A lower bound from overlapping impurity models for an 11-site piece of the triangular lattice in the attractive Hubbard model

The sites, with one orbital each, lie on a triangular grid:

 1   2   3   4   5
   6       7       8
             9  10  11

The 14 nearest-neighbour bonds are 1–2–3–4–5, 9–10–11, 1–6, 2–6, 3–7, 4–7, 5–8, 7–9, 8–10 and 8–11. The Hamiltonian is H = −t Σ hᵢⱼ + U Σ nᵢ↑nᵢ↓, where hᵢⱼ = Σσ (c†ᵢσ cⱼσ + h.c.) hops along a bond. Here t = −1 and U = −2, so energies are in units of |t|.

We bound E₀, the lowest energy of this finite lattice model with 10 electrons, by writing H as small impurity models plus free electrons.

Bounds are rounded outwards (lower ones down, upper ones up, after a tiny safety margin that can shift even round values). Gaps and their percentages come from the printed numbers.

The one-electron levels are −2, −1.845, −1.347, −1 (twice), −0.634, 0.118, 1, 1.805, 2.245 and 2.658, so 10 free electrons close a shell below a gap of 0.366. The best determinant found gives −19.288 and a Lanczos vector of spin 0 over 213,444 determinants gives E₀ ≤ −19.989. The difference, 0.701, serves as the correlation energy.

Let P be the spin-summed density matrix of free electrons at a temperature τ. For τ = 0.7, the best of seven tried for single sites, the chemical potential is −0.45 and the occupations, each rounded from its full value, are 1.80, 1.76, 1.57, 1.38 (×2), 1.13, 0.62, 0.22, 0.08, 0.04 and 0.02. In P, site i is tied to just one other orbital, its bath fᵢ ∝ Σ Pᵢⱼcⱼ over j ≠ i. Since −2n↑n↓ = −(n − 1)² − (n − 1), we take from H, for each site, the two-orbital piece −(nᵢ − 1)² − vΣσ(c†ᵢσfᵢσ + h.c.) + a(nᵢ − 1) + b(Σσ f†ᵢσfᵢσ − 1), with fᵢ normalized. What remains has no interaction, and the lowest energies of all the parts add up to a lower bound, although the fᵢ overlap. A piece's lowest energy is taken over all electron numbers. Below, fᵢ is row i of 100P, rounded and without its smallest entries, for the first of the equivalent sites; v, a and b are tuned; and the slack is the piece's mean in the symmetry-averaged trial state less its bound.

sites | fᵢ ∝ | v | a | b | energy ≥ | slack
1, 6 | −45c₆ − 40c₂ + 7c₃ + 2c₄ − 2c₅ + 2c₇ − 2c₉ | 0.51 | 0.3 | 0.35 | −1.6501 | 0.055
2 | −44c₃ − 40c₁ − 40c₆ + 6c₄ + 6c₇ + 3c₅ + 3c₉ | 0.57 | 0.35 | 0.4 | −1.7501 | 0.068
3 | −44c₂ − 38c₄ − 38c₇ + 8c₅ + 8c₉ + 7c₁ + 7c₆ − 3c₁₁ + 2c₈ + 2c₁₀ | 0.54 | 0.35 | 0.33 | −1.6906 | 0.058
4, 7 | −46c₅ − 39c₇ − 38c₃ + 6c₂ + 6c₉ + 6c₁₀ + 2c₁ + 2c₆ + 2c₁₁ | 0.61 | 0.39 | 0.43 | −1.8201 | 0.079
5, 9 | −46c₄ − 46c₈ + 9c₁₁ + 8c₃ + 6c₇ + 6c₉ + 6c₁₀ + 3c₂ − 2c₁ − 2c₆ | 0.53 | 0.41 | 0.27 | −1.6923 | 0.042
8, 10 | −46c₅ − 42c₁₁ − 38c₁₀ + 6c₇ + 6c₉ + 2c₃ | 0.67 | 0.41 | 0.53 | −1.9406 | 0.065
11 | −42c₈ − 42c₁₀ + 9c₅ + 9c₉ − 3c₃ + 2c₄ + 2c₇ | 0.5 | 0.36 | 0.27 | −1.6301 | 0.049

The 11 pieces add up to at least −19.277. H's one-body matrix less theirs has eigenvalues e = −1.519, −1.390, −0.970, −0.797, −0.736, −0.725, −0.724, −0.684, −0.571, −0.298 and 0.175, and the remainder is Σ e(n − 1) over those orbitals, plus (U/2)(10 − 11) = 1. With 10 electrons Σ e(n − 1) is at least −2.585, so E₀ ≥ 1 − 2.585 − 19.277 = −20.862. The 11 pieces' slacks add up to 0.657, which is 75% of the 0.873 between this and the upper bound. The pieces take so much hopping that the gap at the Fermi level shrinks from 0.366 to 0.011 in the remainder.

With P unrounded, τ sets how far the baths reach. A piece can also be a bond with its baths (orthogonalized to it and each other), any one-body terms and tuned shares of U. Each bound is found and verified in about 0.1 s for sites and 0.8 s for bonds, and gaps are shares of the correlation energy.

τ | neighbours' share of Σ Pᵢⱼ², i ≠ j | E₀ ≥ from 11 sites | gap | E₀ ≥ from 14 bonds | gap
0.1 | 83% | −21.610 | 231% | −20.441 | 64%
0.2 | 87% | −21.108 | 160% | −20.446 | 65%
0.3 | 90% | −20.951 | 137% | −20.423 | 62%
0.5 | 94% | −20.891 | 129% | −20.402 | 59%
0.7 | 97% | −20.847 | 122% | −20.412 | 60%
1 | 99% | −20.865 | 125% | −20.438 | 64%
2 | 99.8% | −20.952 | 137% | −20.492 | 72%

At τ = 0.5, the 17 connected triples with their baths (up to six orbitals, 28 s) give E₀ ≥ −20.136, a gap of 21%. Without baths, the bounds and gaps are −24.385 (627%) for sites, −23.069 (439%) for bonds, −21.523 (219%) for triples and −20.680 (99%) for connected sets of four. At best, −20.136 ≤ E₀ ≤ −19.989. At other U, the best of those temperatures give:

U | best determinant | E₀ ≤ | τ | E₀ ≥ from sites | gap | τ | E₀ ≥ from bonds | gap
−0.5 | −15.5832 | −15.6305 | 0.1 | −15.8041 | 367% | 0.1 | −15.6884 | 122%
−1 | −16.792 | −16.980 | 0.3 | −17.422 | 235% | 0.1 | −17.137 | 84%
−4 | −25.537 | −27.107 | 1 | −28.440 | 85% | 1 | −27.698 | 38%
−8 | −42.793 | −44.161 | 2 | −45.637 | 108% | 2 | −44.624 | 34%